Lower bounds from smaller clusters, for charges (−1, −1, +3, +1, −2) of masses (3, 3, 1, 1, 1)

Five point charges move in continuous three-dimensional space, with H = Σ pᵢ²/2mᵢ + Σᵢ<ⱼ qᵢqⱼ/rᵢⱼ and ħ = 1. Particles 1 to 5 have charges −1, −1, +3, +1, −2 and masses 3, 3, 1, 1, 1. E is the bottom of the spectrum, at zero total momentum, with identical particles symmetric in space. Labels such as 13 name groups of particles. Bound E by splitting H.

Bounds are rounded outwards (lower ones down, upper ones up). Gaps, and percentages of them, come from the printed numbers.

If H is split into pieces, E is at least the sum of their ground energies. An attraction −g/r with kinetic energy νk²/2, where the momentum k is conjugate to the separation, has the ground energy −g²/(2ν). An isolated pair has ν = 1/mᵢ + 1/mⱼ:
attracting pairs | g | ν | energy alone
13, 23 | 3 | 4/3 | −3.375
14, 24 | 1 | 4/3 | −0.375
35 | 6 | 2 | −9
45 | 2 | 2 | −1

Drop the repulsions (12, 15, 25, 34) and divide each particle's kinetic energy equally among its attractions. Rounded down, the pairs get ν₁₃ = ν₁₄ = ν₂₃ = ν₂₄ = 0.5; ν₃₅ = ν₄₅ = 5/6, so E ≥ −½[2 × 9/0.5 + 2 × 1/0.5 + 36/(5/6) + 4/(5/6)] = −44.000. Better, particle 1 gives all to 13; 2 gives all to 23; 3 gives 1/3 to 13, 1/3 to 23 and 1/3 to 35; 4 gives 0.25 to 14, 0.25 to 24 and 0.5 to 45; 5 gives all to 35. Then ν₁₃ = ν₂₃ = 2/3; ν₁₄ = ν₂₄ = 0.25; ν₃₅ = 4/3; ν₄₅ = 0.5, and E ≥ −½[2 × 9/(2/3) + 2 × 1/0.25 + 36/(4/3) + 4/0.5] = −35.000.

At zero total momentum p₁ can be eliminated, and any combination Σcₙpₙ with cⱼ − cᵢ = 1 (and c₁ = 0) is conjugate to the separation of i and j. A semidefinite program picks
k₁₃ = 0.57p₂ + p₃ + 0.462p₄ + 0.684p₅, ν₁₃ = 0.921
k₁₄ = 0.273p₂ + 0.221p₃ + p₄ + 0.272p₅, ν₁₄ = 0.443
k₂₃ = −0.57p₂ + 0.43p₃ − 0.108p₄ + 0.114p₅, ν₂₃ = 0.921
k₂₄ = −0.273p₂ − 0.052p₃ + 0.727p₄ − 0.001p₅, ν₂₄ = 0.443
k₃₅ = −0.344p₃ + 0.115p₄ + 0.656p₅, ν₃₅ = 1.766
k₄₅ = 0.099p₃ − 0.679p₄ + 0.321p₅, ν₄₅ = 0.918
To three decimals, Σνk² is 0.664p₂² + 1.332p₃² + 1.331p₄² + 1.33p₅² + 0.664p₂·p₃ + 0.664p₂·p₄ + 0.664p₂·p₅ + 0.665p₃·p₄ + 0.665p₃·p₅ + 0.666p₄·p₅, and twice the kinetic energy is 0.667p₂² + 1.333p₃² + 1.333p₄² + 1.333p₅² + 0.667p₂·p₃ + 0.667p₂·p₄ + 0.667p₂·p₅ + 0.667p₃·p₄ + 0.667p₃·p₅ + 0.667p₄·p₅. Unrounded, the latter minus the former is positive semidefinite. So E ≥ −½[2 × 9/0.921 + 2 × 1/0.443 + 36/1.766 + 4/0.918] ≥ −24.401.

A triple can also keep part of a repulsion. Each takes a positive part of the kinetic form, which fixes its three ν (rounded here, with their shares of the isolated values; the rest of each is spent in triples that lack that pair). Its energy is at least inf (hφ)/φ for its Hamiltonian h and any φ > 0 (Barta). Here log φ is a polynomial of 255 terms in compactified distances, and Bernstein expansions verify the infimum. With optimized shares:
134 (and likewise 234): potential −0.33/r₁₃ − 0.63/r₁₄ + 0.465/r₃₄, with ν₁₃ = 0.1595 (12%), ν₁₄ = 0.4583 (34%), ν₃₄ = 0.1282 (6.4%). Its pair 14 alone would have −0.4330, and the triple is above −0.4364.
123: potential −0.78/r₁₃ − 0.78/r₂₃ + 0.84/r₁₂, with ν₁₃ = 0.3612 (27%), ν₂₃ = 0.3612 (27%), ν₁₂ = 0.0335 (5.0%). Its pair 13 alone would have −0.8422, and the triple is above −0.9005.
135 (and likewise 235): potential −1.89/r₁₃ − 2.28/r₃₅ + 2/r₁₅, with ν₁₃ = 0.6534 (49%), ν₃₅ = 0.7467 (37%), ν₁₅ = 0.2330 (17%). Its pair 35 alone would have −3.481, and the triple is above −3.5299.
124: potential −0.37/r₁₄ − 0.37/r₂₄ + 0.16/r₁₂, with ν₁₄ = 0.4412 (33%), ν₂₄ = 0.4412 (33%), ν₁₂ = 0.0053 (0.80%). Its pair 14 alone would have −0.1551, and the triple is above −0.3037.
345: potential −1.44/r₃₅ − 2/r₄₅ + 2.07/r₃₄, with ν₃₅ = 0.4966 (25%), ν₄₅ = 0.9579 (48%), ν₃₄ = 0.1532 (7.7%). Its pair 35 alone would have −2.088, and the triple is above −2.1066.
No attraction goes to 145 or 245. So E ≥ −2 × 0.4364 − 0.9005 − 2 × 3.5299 − 0.3037 − 2.1066 ≥ −11.244.

From above, 300 correlated Gaussians give E ≤ −10.347, in ball arithmetic. Relative to that energy:
pieces | E ≥ | gap | seconds
pairs, equal shares | −44.000 | 325% | –
pairs, tuned shares | −35.000 | 238% | –
pairs, mixed momenta | −24.401 | 136% | 0.05
triples | −11.244 | 8.7% | 110
Thus −11.244 ≤ E ≤ −10.347, from the row for triples. Triples close 94% of the gap that pairs leave.

The rest is uncertified. The triples' own trial energies add up to −11.145, so up to about 11% of their gap comes from bounding them, and the rest from the splitting. With the repulsions dropped, the best triples would give about −23.8. In the Gaussian state the repulsion is 0.760 (12), 4.20 (15, 25) and 1.69 (34), or 47% of the pairs' gap of 14.054. Each triple's mean in that state exceeds its bound. The last column is the loss, relative to |E|, of the best splitting without that triple and its copies.
triple | mean | excess, over all copies | loss without it
134 (×2) | −0.3548 | 0.1632 | 5.4%
123 | −0.7816 | 0.1189 | 6.3%
135 (×2) | −3.3261 | 0.4076 | 56%
124 | −0.2350 | 0.0687 | under 0.5%
345 | −1.9687 | 0.1379 | 15%

The relaxations' optimal ⟨1/r⟩, beside the Gaussian state's:
pairs | coupling | pairs' optimum | triples' optimum | Gaussians
12 | +1 | dropped | 0.82 | 0.760
13, 23 | −3 | 3.26 | 1.6 | 1.31
14, 24 | −1 | 2.26 | 0.98 | 0.674
15, 25 | +2 | dropped | 1.0 | 1.05
34 | +3 | dropped | 0.61 | 0.563
35 | −6 | 3.40 | 2.6 | 2.84
45 | −2 | 2.18 | 0.82 | 0.579